Raising a lower bound with T1 and T2 operators, a few at a time: 6 electrons in 6 orbitals of methylglyoxal with its C1–C2 bond stretched to 2.50 Å

Methylglyoxal (C₃H₄O₂, SMILES CC(=O)C=O, with its heavy atoms numbered from the left), with its C1–C2 bond stretched from 1.49 to 2.50 Å. Bond lengths in Å: C2–O3 1.20; C1–H8 1.09. We keep 6 electrons in 6 localized RHF/6-31G* orbitals, and freeze the other 32. Filled in the mean field: 1 = σ(C1–H8), 2 = π(C2–O3), 3 = σ(C1–C2). Empty: 4 = π*(C2–O3), 5 = σ*(C1–C2), 6 = σ*(C1–H8).

Let a_p and b_p remove an up and a down electron from orbital p, and E_pq = a_p†a_q + b_p†b_q. Then H = Σ h_pq E_pq + ½ Σ (pq|rs) (E_pq E_rs − δ_qr E_ps) is defined by these rounded integrals, with h_pq = h_qp and (pq|rs) = (qp|rs) = (rs|pq). Any others are set to zero. That can drop small repulsion integrals, apart from their mean field, which we add to h. With that and the rounding, this H is only a model of the active space. Energies are in millihartree.
h11 = −2310, h22 = −2068, h33 = −2183, h44 = −1785, h55 = −1950, h66 = −1411, h12 = 4, h13 = −48, h14 = −11, h15 = −38, h16 = −126, h23 = 2, h24 = −73, h35 = 47, h36 = −33, h45 = −1, h46 = 14, h56 = −40
(11|11) = 698, (11|22) = 155, (11|33) = 308, (11|44) = 175, (11|55) = 364, (11|66) = 636, (22|22) = 594, (22|33) = 307, (22|44) = 526, (22|55) = 308, (22|66) = 154, (33|33) = 492, (33|44) = 386, (33|55) = 447, (33|66) = 303, (44|44) = 564, (44|55) = 359, (44|66) = 172, (55|55) = 465, (55|66) = 360, (66|66) = 633
(13|13) = 13, (15|15) = 22, (16|16) = 155, (23|23) = 11, (24|24) = 152, (34|34) = 34, (35|35) = 145, (36|36) = 10, (45|45) = 18, (56|56) = 18
(11|14) = 11, (11|24) = 19, (11|35) = 107, (11|36) = 23, (22|16) = 12, (22|24) = −97, (22|35) = −90, (33|13) = 18, (33|15) = 19, (33|16) = 51, (33|24) = 75, (33|35) = −64, (44|15) = 10, (44|16) = 15, (44|24) = 11, (44|35) = −130, (44|56) = 10, (55|13) = 13, (55|15) = 15, (55|16) = 78, (55|24) = 43, (66|16) = −16, (66|24) = 18, (66|35) = 106, (66|36) = 19
(13|15) = 16, (13|16) = 13, (13|56) = 11, (15|36) = 10, (15|56) = 17, (16|35) = 36, (16|36) = −10, (23|34) = 18, (23|45) = −12, (24|35) = −37, (25|34) = −11, (34|45) = −23, (36|56) = 12

E₀ is the lowest energy of this finite-basis H for N↑ = 3 up and N↓ = 3 down electrons. Write u_p = a_p†a_p and d_p = b_p†b_p for the occupations. ⟨H⟩ is linear in the moments, the expectation values of normal-ordered products, which make up the reduced density matrices (RDMs). As H is real, we can take the state to be real, so that a product and its adjoint have the same moment. We also average every state over exchanging up and down, so that ⟨d1⟩ = ⟨u1⟩ and so on. Minimizing ⟨H⟩ over all values of the moments that meet a chosen set of necessary conditions is a semidefinite program, and gives a lower bound (the variational 2-RDM method, or bootstrap).

The N-representability conditions that we impose are:
- Sum rules: ⟨(N↑ − 3)X⟩ = ⟨(N↓ − 3)X⟩ = 0, where X is 1, a_p†a_q or b_p†b_q.
- The square O†O has ⟨O†O⟩ ≥ 0 for every real combination O of the operators in a chosen basis, so that their moment matrix ⟨A†B⟩ is positive semidefinite. It has a block for each way of changing N↑ and N↓, up to exchanging them: a†a (with b†b and 1), a†b, aa, ba, a†a†, a†b†, a and a†. Complete blocks give the P (pair), Q (hole pair) and G (particle–hole) conditions.

For a cubic operator O, the three-body terms cancel in the anticommutator {O†, O} = O†O + OO†, which we take as its square. So ⟨{O†, O}⟩ ≥ 0 is one more condition on the same moments (Erdahl). Cubic operators in the basis get blocks of their own, with entries ⟨{A†, B}⟩. The blocks are a†aa (with b†ba) and b†aa, which if complete give the T2 condition, and aaa and baa, which give T1. As in the T2′ condition, block a†aa can also take linear operators L′ and L″, through ⟨(O + L′)†(O + L′) + (O + L″)(O + L″)†⟩ ≥ 0. We still write this as ⟨{O†, O}⟩, counting L′ and L″ among O's terms and marking them, as in a1′ and a1″.

This H is small enough to diagonalize, so we do that first. To make a trial state, we take the main kets of the exact lowest state, and optimize and round their amplitudes. This trial state, which we don't normalize, gives an upper bound. In its kets, pq creates the singlet pair a_p†b_q† + a_q†b_p†, and pp creates a_p†b_p†.
ψ = 500|11 22 33⟩ − 105|11 22 55⟩ − 88|11 33 44⟩ − 44|22 33 66⟩ + 21|11 24 33⟩ + 21|11 44 55⟩ − 19|11 23 45⟩ + 18|11 22 35⟩ − 13|11 22 44⟩ + 10|22 55 66⟩ − 8|11 24 55⟩ + 8|33 44 66⟩ − 7|11 35 44⟩ + 7|13 22 56⟩ − 6|22 33 55⟩ − 4|16 22 35⟩ − 3|11 22 56⟩ + 3|11 24 35⟩ − 3|13 22 66⟩ − 2|11 22 66⟩ + 2|11 33 55⟩ − 2|13 22 55⟩ − 2|16 22 33⟩ + 2|16 22 55⟩ − 2|22 35 66⟩ + 2|23 45 66⟩ − 2|24 33 66⟩ − 2|44 55 66⟩ − |13 44 56⟩ − |14 23 56⟩ + |15 33 44⟩ − |16 24 33⟩ + |16 35 44⟩ + |22 44 66⟩ + |24 55 66⟩
Its energy is U ≈ −8384.894, and its correlation energy, counted from its first ket, is 79. The orbitals hold 1.98, 1.93, 1.90, 0.07, 0.10 and 0.02 electrons. By the gap we mean U minus the lower bound, and by a gain or loss a rise or fall of the lower bound. We also use E₀ to judge our progress and decide when to stop.

We start with every linear and quadratic operator in the basis. The bound is then −8391.36.

At each step we look for single operators or small groups that would rule out the current minimizer, and shortlist them, mainly by cheap estimates that use ψ. We try each candidate by solving again, and keep the one that raises the bound most per operator. Those that we show or work through are picked afterwards: the winner, and a sample that favours large gains and violations. Choices are made before rounding, and ties or very near ties are broken arbitrarily. Gains, losses and computed bounds follow from the rounded gaps, so a very small gain or loss shows as zero. Moments, matrix entries, weights and other diagnostics are each rounded from unrounded values, so they can disagree in the last digits, or show as zero when small. Numbers are computed in floating point unless they are called proved. Proved bounds are rounded outwards, and the windows between them come from the printed numbers, as do percentages. By the minimizer we mean the optimal moments, taken near their analytic centre if they aren't unique.

The dual solution is a certificate: it writes ⟨H⟩ as the bound plus nonnegative terms, such as weighted squares. A term's slack is its value in ψ, so the slacks add up to the gap and show where the bound, or ψ, falls short. In a tight certificate, an operator's square can therefore have a large weight only if the operator nearly annihilates ψ. A certificate's split into squares isn't unique, so squares that we quote in different places can come from different splits.

Step 1. The gap is 6.47. We try 30 candidates, and show 12.
Terms with most slack, taking at most one from each block: the square of a2†a3 + b2†b3 − 0.9 a4†a5 − 0.9 b4†b5 + … with weight 23 has 1.2; the square of a2†b2† − 0.39 a2†b4† − 0.39 a4†b2† − 0.35 a1†b1† + … with weight 176 has 0.5; the square of a4†b4 − 0.7 a3†b3 + 0.54 a3†b5 + 0.31 a1†b6 + … with weight 78 has 0.39.
(a) The minimizer has ⟨u4⟩ = 0.0394 (0.0360 in ψ) and ⟨a2†b3†b2a3⟩ = 0.0007 (0.0031 in ψ; coefficient 22 in ⟨H⟩, counting every term with this moment). For A = b2a4a3, B = b3a4a2, C = b2a5a2 and D = b4a4a3,
⟨{A†, A}⟩ = 1 − ⟨u2⟩ − ⟨u3⟩ − ⟨u4⟩ + ⟨u2d3⟩ + ⟨u2d4⟩ + ⟨u3u4⟩ = 0.002
⟨{A†, B}⟩ = ⟨a2†b3†b2a3⟩ = 0.0007, ⟨{B†, B}⟩ = 1 − ⟨u2⟩ − ⟨u3⟩ − ⟨u4⟩ + ⟨u2u4⟩ + ⟨u2d3⟩ + ⟨u3d4⟩ = −0.001
⟨{A†, C}⟩ = ⟨a2†a5†a4a3⟩ = 0.018, ⟨{B†, C}⟩ = ⟨a2†b5†b4a3⟩ = 0.015, ⟨{C†, C}⟩ = 1 − 2⟨u2⟩ − ⟨u5⟩ + ⟨u2u5⟩ + ⟨u2d2⟩ + ⟨u2d5⟩ = 0.070
⟨{A†, D}⟩ = −⟨a2†a4⟩ + ⟨d3a2†a4⟩ + ⟨d4a2†a4⟩ = −0.014, ⟨{B†, D}⟩ = ⟨a2†b3†b4a3⟩ = −0.003, ⟨{C†, D}⟩ = 0, ⟨{D†, D}⟩ = 1 − ⟨u3⟩ − 2⟨u4⟩ + ⟨u3u4⟩ + ⟨u3d4⟩ + ⟨u4d4⟩ = 0.07
So O = A + 0.9B − 0.4C + 0.2D has ⟨{O†, O}⟩ = −0.015, against 0.0011 in ψ.
Adding b3a4a2, b2a5a2, b2a4a3 and b4a4a3 gains 1.32.
(b) The minimizer has ⟨u4⟩ = 0.0394 (0.0360 in ψ) and ⟨u3d4⟩ = 0.0285 (0.0315 in ψ). For A = b3a4a2 and B = b2a5a2,
⟨{A†, A}⟩ = 1 − ⟨u2⟩ − ⟨u3⟩ − ⟨u4⟩ + ⟨u2u4⟩ + ⟨u2d3⟩ + ⟨u3d4⟩ = −0.0012
⟨{A†, B}⟩ = ⟨a2†b5†b4a3⟩ = 0.015, ⟨{B†, B}⟩ = 1 − 2⟨u2⟩ − ⟨u5⟩ + ⟨u2u5⟩ + ⟨u2d2⟩ + ⟨u2d5⟩ = 0.07
So O = A − 0.2B has ⟨{O†, O}⟩ = −0.0044, against 0.00013 in ψ.
Adding b3a4a2 and b2a5a2 gains 0.38, and separately they gain 0.07 and 0.00.
(c) For A = b3†b1a6,
⟨{A†, A}⟩ = ⟨u3⟩ − ⟨u1u3⟩ + ⟨u1d6⟩ − ⟨u3d6⟩ = −0.00043
So O = A has ⟨{O†, O}⟩ = −0.00043, against 0.0012 in ψ.
Adding b3†b1a6 gains 0.01.
Gains from other candidates: a3†a6a1 → 0.08; b1†a4a2 → 0.00; b2†a4a3, b4†a5a2, b4†a4a3 and b5†a5a3 → 1.40; b3†a5a2, b4†a4a2, b5†a5a2 and b5†a4a3 → 1.53; b5†a4a2 → 0.07; a5a3a1 → 0.01; a6a5a1 → 0.11; a4a3a2 → 0.11; b5a6a1 → 0.10.
We keep b3†a5a2, b4†a4a2, b5†a5a2 and b5†a4a3.

Step 2. The gap is 4.94. We try 32 candidates, and show 6.
Slack in each block or other part of the certificate, leaving out any that rounds to zero: a†a 2.83, a†b 0.52, aa 0.14, ba 0.69, a†a† 0.08, a†b† 0.46, b†aa 0.22.
The off-diagonal moments that lower the minimizer's energy most, relative to ψ, are ⟨a3†b3†b4a4⟩ = −0.055 (−0.024 in ψ; coefficient 68 in ⟨H⟩), ⟨a2†b3†b5a4⟩ = 0.055 (0.041 in ψ; coefficient −148 in ⟨H⟩) and ⟨a1†b3†b5a6⟩ = −0.032 (−0.021 in ψ; coefficient 144 in ⟨H⟩).
Gains from some candidates: b3†b2a4, b5†b4a2 and b5†b4a4 → 0.19; b3†a4a3 → 0.17; b4†a5a3 → 0.13; b4†a6a5 → 0.00; a6a2a1 → 0.00; a4a3a2 → 0.05.
A larger group can help where its members can't. So when progress is slow, we may also add many of a block's operators at once, and repeatedly drop those that the certificate needs least. Of the groups along the way that are small enough for one step (never over 14) and keep over 15% of the gain that the pruning starts with, we take the one that gains most per operator. Blocks that are hardly violated or lack fewer than four operators are left out. A dash means that the operators added gain too little to be worth pruning, or that pruning left no such group. In blocks a†aa, b†aa and baa the pruning starts from only 64 of the missing operators.
block | lowest eigenvalue if complete | missing operators | gain from all | group left by pruning | its gain | per operator
a†aa | −0.023 | 318 | 4.70 | a2†a5a3, u4a2, b2†b3a5, d3a4, b4†b2a2, d4a4, b4†b5a5, a4″ | 0.38 | 0.048
b†aa | −0.0081 | 86 | 3.66 | b3†a5a4, b4†a6a1, b4†a5a3 | 0.54 | 0.18
aaa | −0.0030 | 20 | 0.34 | – | – | –
baa | −0.0086 | 90 | 3.96 | b3a3a2, b4a4a2 | 0.77 | 0.39
We keep b3a3a2 and b4a4a2.

Step 3. The gap is 4.17. We try 30 candidates, and show 9.
Terms with most slack: the square of u4 + d4 − 0.81 a3†a5 − 2.66 + … with weight 63 has 0.9; the square of a4†b4 + 0.56 a5†b5 − 0.5 a3†b3 + 0.49 a2†b4 + … with weight 113 has 0.30.
(a) The minimizer has ⟨u3u4⟩ = 0.026 (0.032 in ψ) and ⟨a2†a5†a4a3⟩ = 0.019 (0.014 in ψ; coefficient 100 in ⟨H⟩). For A = b3†a4a3, B = b4†a4a2 and C = b3†a5a2,
⟨{A†, A}⟩ = ⟨u3⟩ + ⟨u3u4⟩ − ⟨u3d3⟩ − ⟨u3d4⟩ = 0.0052
⟨{A†, B}⟩ = −⟨a2†b3†b4a3⟩ = 0.0030, ⟨{B†, B}⟩ = ⟨u4⟩ + ⟨u2u4⟩ − ⟨u2d4⟩ − ⟨u4d4⟩ = 0.0018
⟨{A†, C}⟩ = ⟨a2†a5†a4a3⟩ = 0.019, ⟨{B†, C}⟩ = −⟨a3†b4†b5a4⟩ = −0.002, ⟨{C†, C}⟩ = ⟨u3⟩ + ⟨u2u5⟩ − ⟨u2d3⟩ − ⟨u3d5⟩ = 0.064
So O = A − 0.8B − 0.3C has ⟨{O†, O}⟩ = −0.0050, against 0.0015 in ψ.
Adding b3†a4a3 gains 0.17.
(b) For A = a3†a6a1,
⟨{A†, A}⟩ = ⟨u3⟩ − ⟨u1u3⟩ + ⟨u1u6⟩ − ⟨u3u6⟩ = −0.0017
So O = A has ⟨{O†, O}⟩ = −0.0017, against 0.00060 in ψ.
Adding a3†a6a1 gains 0.10.
(c) The minimizer has ⟨u4⟩ = 0.0376 (0.0360 in ψ) and ⟨u2d2⟩ = 0.955 (0.960 in ψ). For A = b2a4a2, B = b4a4a2 and C = b3a3a2,
⟨{A†, A}⟩ = 1 − 2⟨u2⟩ − ⟨u4⟩ + ⟨u2u4⟩ + ⟨u2d2⟩ + ⟨u2d4⟩ = −0.0002
⟨{A†, B}⟩ = −⟨a2†a4⟩ + ⟨d2a2†a4⟩ + ⟨d4a2†a4⟩ = 0.0008, ⟨{B†, B}⟩ = 1 − ⟨u2⟩ − 2⟨u4⟩ + ⟨u2u4⟩ + ⟨u2d4⟩ + ⟨u4d4⟩ = 0.0017
⟨{A†, C}⟩ = ⟨a2†b4†b3a3⟩ = 0.001, ⟨{B†, C}⟩ = ⟨a3†b3†b4a4⟩ = −0.039, ⟨{C†, C}⟩ = 1 − ⟨u2⟩ − 2⟨u3⟩ + ⟨u2u3⟩ + ⟨u2d3⟩ + ⟨u3d3⟩ = 0.93
So O = A − 0.9B − 0.04C has ⟨{O†, O}⟩ = −0.0017, against 0.00084 in ψ.
Adding b2a4a2 gains 0.23.
Gains from other candidates: b1†a5a2 → 0.03; b1†a6a4 → 0.03; b2†a4a2 and b3†a4a3 → 0.33; b6†a4a1 → 0.03; a4a3a2 → 0.08; b5a5a2 → 0.09.
We keep b2a4a2, which takes three electrons from π(C2–O3) and π*(C2–O3). Since b2a4a2 takes an electron from the nearly empty π*(C2–O3), and its adjoint puts an electron into the nearly full π(C2–O3), both nearly annihilate ψ, and its square averages to only 0.0006 there. The new certificate has b2a4a2 in the square of b4a4a2 − 0.54 b2a4a2 + 0.04 b3a3a2, with weight 448.

Step 4. The gap is 3.94. We try 31 candidates, and show 9.
(a) The minimizer has ⟨a2†a5†a4a3⟩ = 0.018 (0.014 in ψ; coefficient 100 in ⟨H⟩) and ⟨u2u5⟩ = 0.0421 (0.0445 in ψ). For A = b5†a5a2, B = b5†a4a3, C = b3†a5a2 and D = b3†a5a4,
⟨{A†, A}⟩ = ⟨u5⟩ + ⟨u2u5⟩ − ⟨u2d5⟩ − ⟨u5d5⟩ = 0.00778
⟨{A†, B}⟩ = ⟨a2†a5†a4a3⟩ = 0.01844, ⟨{B†, B}⟩ = ⟨u5⟩ + ⟨u3u4⟩ − ⟨u3d5⟩ − ⟨u4d5⟩ = 0.0602
⟨{A†, C}⟩ = ⟨a3†a5⟩ − ⟨d2a3†a5⟩ − ⟨d5a3†a5⟩ = 0.0114, ⟨{B†, C}⟩ = 0, ⟨{C†, C}⟩ = ⟨u3⟩ + ⟨u2u5⟩ − ⟨u2d3⟩ − ⟨u3d5⟩ = 0.063
⟨{A†, D}⟩ = −⟨a2†b3†b5a4⟩ = −0.0511, ⟨{B†, D}⟩ = ⟨a3†b3†b5a5⟩ = −0.204, ⟨{C†, D}⟩ = ⟨u5a2†a4⟩ − ⟨d3a2†a4⟩ = −0.026, ⟨{D†, D}⟩ = ⟨u3⟩ − ⟨u3d4⟩ − ⟨u3d5⟩ + ⟨u4u5⟩ = 0.93
So O = A − 0.5B − 0.2C − 0.06D has ⟨{O†, O}⟩ = −0.0010, against 0.0032 in ψ.
Adding b3†a5a4 gains 0.13.
(b) The minimizer has ⟨u5⟩ = 0.0507 (0.0479 in ψ) and ⟨u6⟩ = 0.0100 (0.0086 in ψ). For A = a6a5a1,
⟨{A†, A}⟩ = 1 − ⟨u1⟩ − ⟨u5⟩ − ⟨u6⟩ + ⟨u1u5⟩ + ⟨u1u6⟩ + ⟨u5u6⟩ = −0.0013
So O = A has ⟨{O†, O}⟩ = −0.0013, against 0 in ψ.
Adding a6a5a1 gains 0.04.
(c) The minimizer has ⟨u3u4⟩ = 0.027 (0.032 in ψ) and ⟨u5⟩ = 0.0507 (0.0479 in ψ). For A = a5a4a3, B = a4a3a1 and C = a6a4a3,
⟨{A†, A}⟩ = 1 − ⟨u3⟩ − ⟨u4⟩ − ⟨u5⟩ + ⟨u3u4⟩ + ⟨u3u5⟩ + ⟨u4u5⟩ = −0.0010
⟨{A†, B}⟩ = −⟨a1†a5⟩ + ⟨u3a1†a5⟩ + ⟨u4a1†a5⟩ = −0.0051, ⟨{B†, B}⟩ = 1 − ⟨u1⟩ − ⟨u3⟩ − ⟨u4⟩ + ⟨u1u3⟩ + ⟨u1u4⟩ + ⟨u3u4⟩ = 0.025
⟨{A†, C}⟩ = −⟨a5†a6⟩ + ⟨u3a5†a6⟩ + ⟨u4a5†a6⟩ = −0.006, ⟨{B†, C}⟩ = −⟨a1†a6⟩ + ⟨u3a1†a6⟩ + ⟨u4a1†a6⟩ = 0.001, ⟨{C†, C}⟩ = 1 − ⟨u3⟩ − ⟨u4⟩ − ⟨u6⟩ + ⟨u3u4⟩ + ⟨u3u6⟩ + ⟨u4u6⟩ = 0.04
So O = A + 0.2B + 0.1C has ⟨{O†, O}⟩ = −0.0028, against 0.0017 in ψ.
Adding a4a3a1, a5a4a3 and a6a4a3 gains 0.13, and separately they gain 0.00, 0.02 and 0.00.
Gains from other candidates: a3†a6a1 → 0.03; b3†b6a1 → 0.00; b2†a4a2 and b3†a4a3 → 0.24; b3†a4a3 → 0.13; b3a5a2 → 0.00; b1a6a2 → 0.01.
We keep b3†a5a4, which takes two electrons from π*(C2–O3) and σ*(C1–C2) and puts one into σ(C1–C2).

Step 5. The gap is 3.81. We try 30 candidates, and show 12.
(a) The minimizer has ⟨a2†b3†b4a3⟩ = −0.0033 (−0.0018 in ψ; coefficient 72 in ⟨H⟩) and ⟨a2†a5†a4a3⟩ = 0.018 (0.014 in ψ; coefficient 100 in ⟨H⟩). For A = b3†a4a3, B = b4†a4a2 and C = b3†a5a2,
⟨{A†, A}⟩ = ⟨u3⟩ + ⟨u3u4⟩ − ⟨u3d3⟩ − ⟨u3d4⟩ = 0.0056
⟨{A†, B}⟩ = −⟨a2†b3†b4a3⟩ = 0.0033, ⟨{B†, B}⟩ = ⟨u4⟩ + ⟨u2u4⟩ − ⟨u2d4⟩ − ⟨u4d4⟩ = 0.0019
⟨{A†, C}⟩ = ⟨a2†a5†a4a3⟩ = 0.0182, ⟨{B†, C}⟩ = −⟨a3†b4†b5a4⟩ = −0.002, ⟨{C†, C}⟩ = ⟨u3⟩ + ⟨u2u5⟩ − ⟨u2d3⟩ − ⟨u3d5⟩ = 0.068
So O = A − 0.9B − 0.3C has ⟨{O†, O}⟩ = −0.0047, against 0.0015 in ψ.
Adding b3†a4a3 gains 0.12.
(b) The minimizer has ⟨u2u6⟩ = 0.003 (0.008 in ψ). For A = a6a2a1 and B = a6a5a2,
⟨{A†, A}⟩ = 1 − ⟨u1⟩ − ⟨u2⟩ − ⟨u6⟩ + ⟨u1u2⟩ + ⟨u1u6⟩ + ⟨u2u6⟩ = −0.0010
⟨{A†, B}⟩ = ⟨a1†a5⟩ − ⟨u2a1†a5⟩ − ⟨u6a1†a5⟩ = −0.0054, ⟨{B†, B}⟩ = 1 − ⟨u2⟩ − ⟨u5⟩ − ⟨u6⟩ + ⟨u2u5⟩ + ⟨u2u6⟩ + ⟨u5u6⟩ = 0.028
So O = A + 0.2B has ⟨{O†, O}⟩ = −0.0020, against 0.0014 in ψ.
Adding a6a2a1 and a6a5a2 gains 0.08, and separately they gain 0.02 and 0.00.
Gains from other candidates: a3†a6a1 → 0.03; b3†b6a1 → 0.01; b6†b3a6 → 0.01; b1†a5a2 → 0.04; b2†a5a3 → 0.05; b6†a6a2 → 0.04; a5a2a1, a6a2a1 and a6a5a2 → 0.12; a5a4a3 → 0.02; b2a5a2, b2a4a3 and b4a4a3 → 0.15; b3a5a2 → 0.00.
We keep b3†a4a3, which takes two electrons from σ(C1–C2) and π*(C2–O3) and puts one into σ(C1–C2).

Step 6. The gap is 3.69. We try 48 candidates, and show 6.
Off the diagonal, the energy is lowered most by ⟨a1†b1†b6a6⟩ = −0.093 (−0.088 in ψ; coefficient 310 in ⟨H⟩), ⟨a1†b3†b5a6⟩ = −0.031 (−0.021 in ψ; coefficient 144 in ⟨H⟩), ⟨a2†b2†b4a4⟩ = −0.175 (−0.170 in ψ; coefficient 304 in ⟨H⟩) and ⟨d3a2†a4⟩ = 0.0289 (0.0313 in ψ; coefficient 300 in ⟨H⟩).
Gains from some candidates: b3†b6a1 → 0.02; b2†a4a2 → 0.08; b6†a6a2 → 0.04; a5a4a3 → 0.02; b4a3a2 and b2a4a3 → 0.04; b5a5a2 → 0.09.
We again add many operators at once and prune them. In blocks a†aa, b†aa and baa the pruning starts from only 64 of the missing operators.
block | lowest eigenvalue if complete | missing operators | gain from all | group left by pruning | its gain | per operator
a†aa | −0.021 | 318 | 3.45 | u1a2, u3a2, u4a2, a5†a6a2, a5†a4a3, d2a2, d2a4, b2†b4a4, d3a2, b3†b2a3, d3a4, d4a2, b5†b6a2, a2′ | 0.25 | 0.018
b†aa | −0.0071 | 84 | 2.49 | b1†a5a1, b1†a6a3, b2†a5a2, b2†a4a3, b2†a5a4, b3†a6a1, b3†a5a3, b4†a4a3, b4†a5a4, b5†a5a3, b6†a6a5 | 0.81 | 0.074
aaa | −0.0030 | 20 | 0.36 | a4a3a1, a5a4a1, a6a4a1, a6a5a1, a5a4a3 | 0.25 | 0.050
baa | −0.0081 | 87 | 2.71 | b4a3a2, b2a5a2, b4a5a2, b2a4a3, b2a5a4, b4a5a4 | 0.36 | 0.060
We keep b5a5a2, which takes three electrons from π(C2–O3) and σ*(C1–C2).

In tables, O combines the new operators, and perhaps some already in the basis, so that its square has a negative average at the minimizer.

Step 7. The gap is 3.60. We try 48 candidates, and show 8.
add | O | ⟨{O†, O}⟩ | in ψ | gain
b3†b6a1 | b3†b6a1 | −0.0012 | 0.00035 | 0.01
b2†a4a2 | b2†a4a2 − 0.9 b3†a4a3 + 0.4 b3†a5a2 | −0.0048 | 0.0034 | 0.07
b6†a4a1 | b4†a4a2 − 0.8 b5†a5a2 + 0.5 b5†a4a3 + 0.2 b3†a5a2 − 0.1 b6†a4a1 + 0.04 b3†a5a4 | −0.00024 | 0.0014 | 0.02
b6†a6a2 | b6†a6a2 − 0.3 b4†a4a2 | −0.0011 | 0.0010 | 0.03
a4a3a1, a5a4a3, a6a4a3 | a5a4a3 + 0.2 a4a3a1 + 0.1 a6a4a3 | −0.0022 | 0.0017 | 0.09
b4a3a2, b3a4a2, b2a4a3 | b4a3a2 + 0.6 b3a4a2 + 0.5 b2a4a3 | −0.0036 | 0.0032 | 0.09
b3a4a2, b2a5a2, b2a4a3 | b3a4a2 + 0.8 b2a4a3 − 0.3 b2a5a2 | −0.0064 | 0.0027 | 0.07
b3a5a2 | b2a4a2 − 0.3 b3a5a2 | −0.00032 | 0.00060 | 0.01
We keep b2†a4a2, which takes two electrons from π(C2–O3) and π*(C2–O3) and puts one into π(C2–O3).

Step 8. The gap is 3.53. We try 48 candidates, and show 12.
(a) The minimizer has ⟨u2u6⟩ = 0.003 (0.008 in ψ). For A = b6†a6a2 and B = b4†a4a2,
⟨{A†, A}⟩ = ⟨u6⟩ + ⟨u2u6⟩ − ⟨u2d6⟩ − ⟨u6d6⟩ = −0.0007
⟨{A†, B}⟩ = −⟨a4†b6†b4a6⟩ = 0.0011, ⟨{B†, B}⟩ = ⟨u4⟩ + ⟨u2u4⟩ − ⟨u2d4⟩ − ⟨u4d4⟩ = 0.003
So O = A − 0.3B has ⟨{O†, O}⟩ = −0.0011, against 0.0010 in ψ.
Adding b6†a6a2 gains 0.04.
(b) The minimizer has ⟨u2u6⟩ = 0.003 (0.008 in ψ). For A = b1a6a2,
⟨{A†, A}⟩ = 1 − ⟨u1⟩ − ⟨u2⟩ − ⟨u6⟩ + ⟨u1d2⟩ + ⟨u1d6⟩ + ⟨u2u6⟩ = −0.00059
So O = A has ⟨{O†, O}⟩ = −0.00059, against 0.00064 in ψ.
Adding b1a6a2 gains 0.02.
(c) The minimizer has ⟨d3a2†a4⟩ = 0.0288 (0.0313 in ψ; coefficient 300 in ⟨H⟩) and ⟨a3†b4†b3a4⟩ = −0.0018 (−0.0004 in ψ; coefficient 68 in ⟨H⟩). For A = b3†a3a2, B = b4†a4a2 and C = b3†a4a3,
⟨{A†, A}⟩ = ⟨u3⟩ + ⟨u2u3⟩ − ⟨u2d3⟩ − ⟨u3d3⟩ = 0.0013
⟨{A†, B}⟩ = −⟨a3†b4†b3a4⟩ = 0.0018, ⟨{B†, B}⟩ = ⟨u4⟩ + ⟨u2u4⟩ − ⟨u2d4⟩ − ⟨u4d4⟩ = 0.0026
⟨{A†, C}⟩ = −⟨u3a2†a4⟩ + ⟨d3a2†a4⟩ = −0.0023, ⟨{B†, C}⟩ = −⟨a2†b3†b4a3⟩ = 0.0019, ⟨{C†, C}⟩ = ⟨u3⟩ + ⟨u3u4⟩ − ⟨u3d3⟩ − ⟨u3d4⟩ = 0.006
So O = A − 0.7B + 0.5C has ⟨{O†, O}⟩ = −0.0021, against 0.0012 in ψ.
Adding b3†a3a2 gains 0.07.
Gains from other candidates: b3†b6a1 → 0.01; b3†a6a4 → 0.03; b5†a6a2 → 0.04; a5a4a1, a6a4a1 and a6a4a3 → 0.03; a5a3a2 and a6a3a2 → 0.03; b5a4a1 and b6a4a1 → 0.02; b6a4a1 → 0.01; b4a3a2, b2a5a2 and b2a4a3 → 0.10; b3a4a3 → 0.05.
We keep b3†a3a2, which takes two electrons from π(C2–O3) and σ(C1–C2) and puts one into σ(C1–C2). The new certificate has b3†a3a2 in the square of b3†a3a2 + 0.77 b3†a4a3 − 0.71 b4†a4a2 − 0.44 b5†a5a2 + …, with weight 52, and its cross terms with b3†a3a2 supply 80 of the coefficient 300 of ⟨d3a2†a4⟩ in ⟨H⟩.

Step 9. The gap is 3.46. We try 48 candidates, and show 6.
Gains from some candidates: b3†b6a1 → 0.01; b3†a6a2, b5†a6a2 and b6†a6a2 → 0.13; b5†a6a2 → 0.05; b6†a6a2 → 0.04; a5a2a1, a6a2a1 and a6a5a2 → 0.07; a5a4a3 and a6a4a3 → 0.02.
We again add many operators at once and prune them. In blocks a†aa, b†aa and baa the pruning starts from only 64 of the missing operators.
block | lowest eigenvalue if complete | missing operators | gain from all | group left by pruning | its gain | per operator
a†aa | −0.020 | 318 | 3.22 | u1a2, u3a4, u4a2, a5†a6a2, d2a4, b2†b4a4, d3a2, b3†b5a4, d4a2, b5†b6a2, a2′, a2″ | 0.14 | 0.012
b†aa | −0.0056 | 82 | 2.28 | b1†a5a1, b1†a6a3, b2†a5a2, b2†a4a3, b2†a5a4, b3†a6a1, b3†a5a3, b4†a4a3, b4†a5a4, b5†a5a3, b6†a6a5 | 0.66 | 0.060
aaa | −0.0030 | 20 | 0.33 | a4a3a1, a5a4a1, a6a4a1, a6a5a1, a5a4a3 | 0.24 | 0.048
baa | −0.0055 | 86 | 2.50 | b3a3a1, b5a5a1, b1a6a1, b6a6a1, b4a3a2, b2a5a2, b4a5a2, b2a4a3, b3a4a3, b5a4a3, b3a6a3, b2a5a4 | 0.42 | 0.035
We keep b1†a5a1, b1†a6a3, b2†a5a2, b2†a4a3, b2†a5a4, b3†a6a1, b3†a5a3, b4†a4a3, b4†a5a4, b5†a5a3 and b6†a6a5.

Step 10. The gap is 2.795. We try 50 candidates, and show 11.
Terms with most slack: the square of u4 + d4 − 0.96 a3†a5 − 3.1 + … with weight 48 has 0.6; the square of b3†a5a3 − 0.61 b3†a6a1 − 0.54 b4†a4a3 − 0.53 b2†a5a2 + … with weight 128 has 0.18.
(a) The minimizer has ⟨a1†b6†b5a3⟩ = −0.0009 (−0.0003 in ψ; coefficient 44 in ⟨H⟩). For A = b1†a5a1, B = b3†a6a1 and C = b6†a3a1,
⟨{A†, A}⟩ = ⟨u1⟩ + ⟨u1u5⟩ − ⟨u1d1⟩ − ⟨u1d5⟩ = 0.00128
⟨{A†, B}⟩ = −⟨a1†b6†b5a3⟩ = 0.00090, ⟨{B†, B}⟩ = ⟨u3⟩ + ⟨u1u6⟩ − ⟨u1d3⟩ − ⟨u3d6⟩ = 0.00065
⟨{A†, C}⟩ = −⟨a1†b3†b5a6⟩ = 0.029, ⟨{B†, C}⟩ = −⟨a3†b3†b6a6⟩ = 0.003, ⟨{C†, C}⟩ = ⟨u6⟩ + ⟨u1u3⟩ − ⟨u1d6⟩ − ⟨u3d6⟩ = 0.94
So O = A − 0.9B − 0.03C has ⟨{O†, O}⟩ = −0.00055, against 0.00042 in ψ.
Adding b6†a3a1 gains 0.064.
(b) The minimizer has ⟨u5d6⟩ = 0.0036 (0.0011 in ψ) and ⟨u5d5⟩ = 0.0451 (0.0427 in ψ). For A = b5†a6a1, B = b5†a5a3, C = b4†a4a3 and D = b2†a5a2,
⟨{A†, A}⟩ = ⟨u5⟩ + ⟨u1u6⟩ − ⟨u1d5⟩ − ⟨u5d6⟩ = 0.00025
⟨{A†, B}⟩ = ⟨a1†a6†a5a3⟩ = −0.00057, ⟨{B†, B}⟩ = ⟨u5⟩ + ⟨u3u5⟩ − ⟨u3d5⟩ − ⟨u5d5⟩ = 0.00307
⟨{A†, C}⟩ = 0, ⟨{B†, C}⟩ = −⟨a4†b5†b4a5⟩ = −0.00347, ⟨{C†, C}⟩ = ⟨u4⟩ + ⟨u3u4⟩ − ⟨u3d4⟩ − ⟨u4d4⟩ = 0.0058
⟨{A†, D}⟩ = 0, ⟨{B†, D}⟩ = −⟨a2†b3†b2a5⟩ = 0.00226, ⟨{C†, D}⟩ = 0, ⟨{D†, D}⟩ = ⟨u2⟩ + ⟨u2u5⟩ − ⟨u2d2⟩ − ⟨u2d5⟩ = 0.0063
So O = A + 0.9B + 0.5C − 0.3D has ⟨{O†, O}⟩ = −0.00062, against 0.00034 in ψ.
Adding b5†a6a1 gains 0.052.
Gains from other candidates: b2†a6a4, b4†a5a2 and b4†a6a2 → 0.138; b3†a4a2 → 0.039; b3†a6a3 → 0.051; b4†a5a2 → 0.033; b4†a5a3 → 0.030; b6†a5a1 → 0.061; a5a3a2 and a6a3a2 → 0.039; b3a4a1, b5a4a1 and b6a4a1 → 0.032; b5a4a1 and b6a4a1 → 0.028.
We keep b6†a3a1, which takes two electrons from σ(C1–H8) and σ(C1–C2) and puts one into σ*(C1–H8). To see why b1†a5a1 and b6†a3a1 go together, note that b1†a5a1|13 22 56⟩ = b6†a3a1|11 22 33⟩ and b1†a5a1|16 22 35⟩ = −b6†a3a1|11 22 33⟩. In ψ, |13 22 56⟩, |16 22 35⟩ and |11 22 33⟩ have amplitudes 7, −4 and 500, so they cancel in b1†a5a1 − 0.022 b6†a3a1. Its square averages to 0.00054 in ψ, against 0.0010 for b1†a5a1 alone.

Step 11. The gap is 2.731. We try 48 candidates, and show 10.
Slack by part: a†a 1.57, a†b 0.13, aa 0.14, ba 0.21, a†a† 0.01, a†b† 0.17, b†aa 0.43, baa 0.07.
Off the diagonal, the energy is lowered most by ⟨a1†b1†b6a6⟩ = −0.091 (−0.088 in ψ; coefficient 310 in ⟨H⟩), ⟨a1†b3†b5a6⟩ = −0.028 (−0.021 in ψ; coefficient 144 in ⟨H⟩) and ⟨a3†b3†b5a5⟩ = −0.2031 (−0.2002 in ψ; coefficient 290 in ⟨H⟩).
add | O | ⟨{O†, O}⟩ | in ψ | gain
b1†a4a1 | b1†a4a1 + 0.8 b3†a4a3 − 0.2 b3†a5a2 + 0.1 b5†a4a3 | −0.00071 | 0.00067 | 0.067
b1†a4a2 | b2†a5a2 − 0.9 b1†a4a2 − 0.2 b2†a4a3 + 0.05 b2†a5a4 | −0.0016 | 0.0015 | 0.010
b2†a3a2 | b2†a3a2 + 0.3 b5†a5a3 − 0.15 b2†a4a3 | −0.00053 | 0.00067 | 0.046
b3†a6a3 | b3†a6a1 + 0.3 b3†a6a3 + 0.1 b1†a6a3 | −0.00051 | 0.00061 | 0.054
b5†a6a2 | b5†a5a2 − 0.5 b5†a6a2 − 0.2 b3†a5a2 − 0.2 b5†a4a3 | −0.0017 | 0.0041 | 0.041
a5a4a1, a6a4a1 | a6a4a1 + 0.5 a5a4a1 | −0.0026 | 0.0029 | 0.041
b5a4a1, b6a4a1 | b6a4a1 + 0.4 b5a4a1 | −0.0015 | 0.0028 | 0.026
b5a3a2, b6a3a2 | b5a3a2 − 0.6 b6a3a2 + 0.1 b5a5a2 | −0.0027 | 0.0045 | 0.042
b2a5a2, b2a6a2, b4a6a4 | b2a6a2 + 0.2 b4a6a4 − 0.1 b2a5a2 | −0.0039 | 0.0088 | 0.014
b2a6a2, b4a6a4 | b2a6a2 + 0.2 b4a6a4 | −0.0030 | 0.0083 | 0.010
We keep b1†a4a1, which takes two electrons from σ(C1–H8) and π*(C2–O3) and puts one into σ(C1–H8). The new certificate has b1†a4a1 in the square of b1†a4a1 + 0.89 b3†a4a3 − 0.33 b3†a3a2 − 0.24 b3†a5a2 + …, with weight 99.

Step 12. The gap is 2.664. We try 54 candidates, and show 9.
add | O | ⟨{O†, O}⟩ | in ψ | gain
b1†a4a2 | b2†a5a2 − 0.9 b1†a4a2 − 0.2 b2†a4a3 + 0.05 b2†a5a4 | −0.0023 | 0.0015 | 0.011
b2†a6a4, b4†a5a2, b4†a6a2 | b4†a6a2 − 0.6 b5†a5a3 − 0.2 b2†a6a4 − 0.2 b4†a5a2 | −0.0037 | 0.010 | 0.141
b3†a4a2 | b3†a4a2 + 0.8 b2†a5a2 + 0.6 b4†a4a3 − 0.2 b2†a4a3 | −0.0020 | 0.00039 | 0.033
b3†a6a3 | b3†a6a1 + 0.3 b3†a6a3 + 0.1 b1†a6a3 | −0.00063 | 0.00061 | 0.058
b5†a4a2 | b5†a5a3 − 0.9 b5†a4a2 + 0.04 b2†a5a4 | −0.0010 | 0.00058 | 0.019
b6†a5a4, b6†a6a4 | b6†a6a4 + 0.6 b6†a5a4 | −0.0022 | 0.0043 | 0.080
a5a4a1, a6a4a1 | a6a4a1 + 0.5 a5a4a1 | −0.0024 | 0.0029 | 0.038
b5a3a2, b6a3a2 | b5a3a2 − 0.6 b6a3a2 + 0.1 b5a5a2 | −0.0022 | 0.0045 | 0.033
b2a6a2, b4a6a4 | b2a6a2 + 0.2 b4a6a4 | −0.0028 | 0.0083 | 0.010
We keep b3†a6a3, which takes two electrons from σ(C1–C2) and σ*(C1–H8) and puts one into σ(C1–C2).

Steps 13 to 29, showing only what we keep:
step | gap | add | O | ⟨{O†, O}⟩ | in ψ | gain
13 | 2.606 | b6†a5a1 | b5†a5a3 + 0.6 b4†a4a3 − 0.3 b2†a5a2 − 0.1 b6†a5a1 | −0.00041 | 0.00037 | 0.058
14 | 2.548 | b4†a5a2 | b5†a5a3 − 0.9 b4†a5a4 + 0.3 b4†a5a2 − 0.1 b6†a5a1 + 0.03 b2†a5a4 | −0.00081 | 0.00047 | 0.058
15 | 2.490 | b5†a4a1, b5†a5a4, b6†a5a4, b6†a6a4 | b6†a5a4 + b6†a6a4 − 0.9 b5†a5a4 + 0.1 b5†a4a1 | −0.010 | 0.014 | 0.236
16 | 2.254 | b2†a5a3 | b2†a5a3 − 0.6 b2†a4a2 + 0.3 b3†a3a2 | −0.0011 | 0.00060 | 0.067
17 | 2.187 | b3†a3a1 | b1†a5a1 + 0.4 b3†a3a1 + 0.1 b1†a6a3 − 0.02 b6†a3a1 | −0.00065 | 0.0011 | 0.043
18 | 2.144 | b1†a5a3 | b5†a5a3 − 0.4 b1†a5a3 + 0.2 b4†a5a2 − 0.1 b6†a5a1 | −0.00043 | 0.00066 | 0.042
19 | 2.102 | b5†a3a1 | b1†a5a1 + 0.2 b3†a3a1 + 0.12 b1†a6a3 − 0.05 b6†a5a1 + 0.02 b5†a3a1 − 0.02 b6†a3a1 | −0.00010 | 0.00048 | 0.037
20 | 2.065 | b6†a5a3 | b5†a5a3 + 0.9 b6†a5a3 + 0.9 b6†a6a5 + 0.2 b4†a5a2 − 0.1 b6†a5a1 | −0.0027 | 0.0015 | 0.051
21 | 2.014 | b5†a6a1 | b5†a6a1 − 0.5 b3†a6a1 + 0.1 b6†a5a1 | −0.00048 | 0.00041 | 0.040
22 | 1.974 | b1†a6a5 | b5†a6a1 − 0.02 b1†a6a5 | −0.00020 | 0.00013 | 0.047
23 | 1.927 | b2†a3a1 | b2†a5a3 + 0.4 b3†a3a2 − 0.2 b2†a3a1 + 0.1 b3†a5a2 | −0.00082 | 0.0017 | 0.048
24 | 1.879 | b5†a3a2 | b2†a5a3 − 0.2 b2†a3a1 + 0.2 b3†a5a2 − 0.05 b5†a3a2 | −0.00033 | 0.0015 | 0.037
25 | 1.842 | b6†a6a3 | b5†a5a3 − 0.9 b6†a6a3 + 0.3 b1†a5a1 + 0.2 b4†a5a2 − 0.2 b6†a5a1 + 0.03 b1†a6a5 | −0.00064 | 0.00073 | 0.036
26 | 1.806 | b3†a5a1 | b1†a5a1 − 0.18 b3†a5a1 + 0.1 b1†a6a3 − 0.05 b6†a5a1 + 0.04 b5†a3a1 − 0.015 b6†a3a1 | −0.00010 | 0.00026 | 0.030
27 | 1.776 | b1†a6a1 | b5†a6a1 + 0.7 b1†a6a1 − 0.1 b3†a5a1 − 0.02 b1†a6a5 | −0.00036 | 0.00030 | 0.034
28 | 1.742 | b2†a3a2 | b2†a3a2 − 0.4 b2†a5a2 − 0.4 b4†a4a3 + 0.3 b1†a5a3 | −0.00060 | 0.00036 | 0.028
29 | 1.714 | b4†a3a2 | b2†a3a2 + b4†a4a3 − 0.23 b4†a5a2 − 0.2 b2†a4a3 + 0.05 b4†a3a2 | −0.00034 | 0.00027 | 0.029

At steps 4, 10, 17 and 26 we also tried adding many operators at once and pruning them, but got no better small group. With 46 operators added, the bound is −8386.579 and the gap is 1.685. We stop here to keep the program small.

Gains from completing one block: a†aa → 1.449; b†aa → 0.501; aaa → 0.116; baa → 0.763.
Completing every cubic block would leave a gap of 0.234.

To see which of the first 18 choices still matter, we take each out of the final basis in turn:
operators | gain when added | loss if removed now
b3†a5a2, b4†a4a2, b5†a5a2, b5†a4a3 | 1.53 | 0.246
b3a3a2, b4a4a2 | 0.77 | 0.525
b2a4a2 | 0.23 | 0.118
b3†a5a4 | 0.13 | 0.009
b3†a4a3 | 0.12 | 0.136
b5a5a2 | 0.09 | 0.013
b2†a4a2 | 0.07 | 0.009
b3†a3a2 | 0.07 | 0.033
b1†a5a1, b1†a6a3, b2†a5a2, b2†a4a3, b2†a5a4, b3†a6a1, b3†a5a3, b4†a4a3, b4†a5a4, b5†a5a3, b6†a6a5 | 0.66 | 1.224
b6†a3a1 | 0.064 | 0.078
b1†a4a1 | 0.067 | 0.155
b3†a6a3 | 0.058 | 0.031
b6†a5a1 | 0.058 | 0.066
b4†a5a2 | 0.058 | 0.117
b5†a4a1, b5†a5a4, b6†a5a4, b6†a6a4 | 0.236 | 0.301
b2†a5a3 | 0.067 | 0.173
b3†a3a1 | 0.043 | 0.039
b1†a5a3 | 0.042 | 0.068

Call an orbital full if it holds over 1.5 electrons in ψ, empty if under 0.5, and otherwise half-full. This is what the bound loses when a whole class of operators is taken out of the basis, leaving aside the constant and any linear operators:
takes electrons from | puts them into | operators | loss
empty, full | full | 15 | 1.62
empty, empty | full | 3 | 0.150
full, full | full | 4 | 0.161
full, full | empty | 4 | 0.261
empty, full | empty | 11 | 1.50
empty, empty | empty | 5 | 0.505
full, full, full | – | 1 | 0.284
empty, full, full | – | 1 | 0.118
empty, empty, full | – | 2 | 0.525

A cheaper search takes the candidate with the highest score per operator at each step, without trying the others. Let −v be the lowest eigenvalue that the candidate's block would have at the minimizer, and s the average in ψ of that eigenvector's square. From the same start, each score picks up to 23 operators, and stops sooner if it finds no candidate that fits. These are its picks, and the gap after each:
By the violation v: b3a4a2 and b2a5a2 → 6.09; b2a4a3 → 5.58; b4a5a2 → 5.04; b4a3a2 → 4.80; b5a4a2 → 4.40; b4a4a3 → 4.25; b5a5a3 → 3.98; b2a3a2 → 3.64; b3a5a3 → 3.44; b6a3a1 → 3.35; b1a5a3 → 3.34; b2a6a2 and b4a6a4 → 3.29; b2a6a4 → 3.28; b6a4a2 → 3.25; b4a5a4 → 3.06; b2a5a4 → 3.00; b6a5a3 → 2.987; b3a6a1 → 2.948; b1a5a1 → 2.584; b6a5a1 → 2.552; b2a6a1 → 2.539.
By the relative violation v/(v + s): a6a5a1 → 6.36; a6a3a1 → 6.36; b3†a6a1 → 6.36; a4a3a2 → 6.36; b6†a6a5 → 6.31; b1†a6a1 → 6.27; b3†a5a1 → 6.12; b1†a6a3 → 6.09; b1†a5a1 → 6.02; b5†a6a1 → 6.01; b4†a6a1 → 6.01; b6†a6a4 → 6.00; b6†a3a1 → 5.99; b6†a6a3 → 5.97; b1a6a1 → 5.96; b3a6a3 → 5.85; b1†a3a1 → 5.83; b1a5a1 → 5.80; b1a6a5 → 5.80; b3a6a1 → 5.74; b6a5a1 → 5.71; b4a6a1 → 5.71; b5a6a1 → 5.68.
By their product v²/(v + s): b3a4a2 and b2a5a2 → 6.09; b4a5a2 and b4a4a3 → 4.99; b2a4a3 → 4.76; b5a4a2 → 4.48; b5a5a3 → 4.23; b3a5a3 → 3.86; b2a5a4 → 3.74; b4a3a2 → 3.63; b2a3a2 → 3.37; b4a5a4 → 3.19; b6a3a1 → 3.09; b3a6a1 → 3.05; b1a5a1 → 2.694; b2a6a2 and b4a6a4 → 2.620; b6a4a2 → 2.603; b4a2a1 → 2.582; b2a6a1 → 2.572; b4a6a1 → 2.569; b2a6a5 → 2.511; b1a6a3 → 2.416.
The search above, which also added many operators at once and pruned them, left 2.795 after 23 operators.

The sum-of-squares certificate for the conditions that we chose, rounded to rational numbers and verified in exact arithmetic, proves E₀ ≥ −8386.580. These are some of its main squares:
weight | operator | slack
554 | a2†b2† + 0.17 a4†b4† − 0.1 a2†b4† − 0.1 a4†b2† + … | 0.03
310 | d4 + 0.99 u4 + 0.97 d2 − 3.37 + … | 0.27
246 | b3†a6a1 − 0.72 b2†a5a2 + 0.64 b4†a4a3 + 0.3 b4†a5a4 + … | 0.06
236 | b3†a5a3 − 0.47 b1†a5a1 + 0.3 b6†a6a5 + 0.28 b4†a4a3 + … | 0.07
172 | b4†a5a4 − 0.63 b2†a3a2 + 0.36 b5†a6a1 − 0.31 b4†a4a3 + … | 0.02
113 | b1†a4a1 + 0.91 b3†a4a3 − 0.56 b6†a6a4 + 0.26 b5†a5a4 + … | 0.19
Note that a2†b2†|11 33 44⟩ = a4†b4†|11 22 33⟩. These kets have amplitudes −88 and 500 in ψ, so they cancel in a2†b2† + 0.18 a4†b4†. Its square averages to 0.00017 in ψ, against 0.030 for a2†b2† alone.
Since b5†a6a1 takes an electron from the nearly empty σ*(C1–H8), and its adjoint puts an electron into the nearly full σ(C1–H8), both nearly annihilate ψ, and its square averages to only 0.0002 there.

With the trial state, we have proved −8386.580 ≤ E₀ ≤ −8384.894, a window of 1.686, or 2.1% of ψ's correlation energy. Our earlier diagonalization gave E₀ ≈ −8385.045, so the lower bound is off by 1.535 and the upper by 0.151.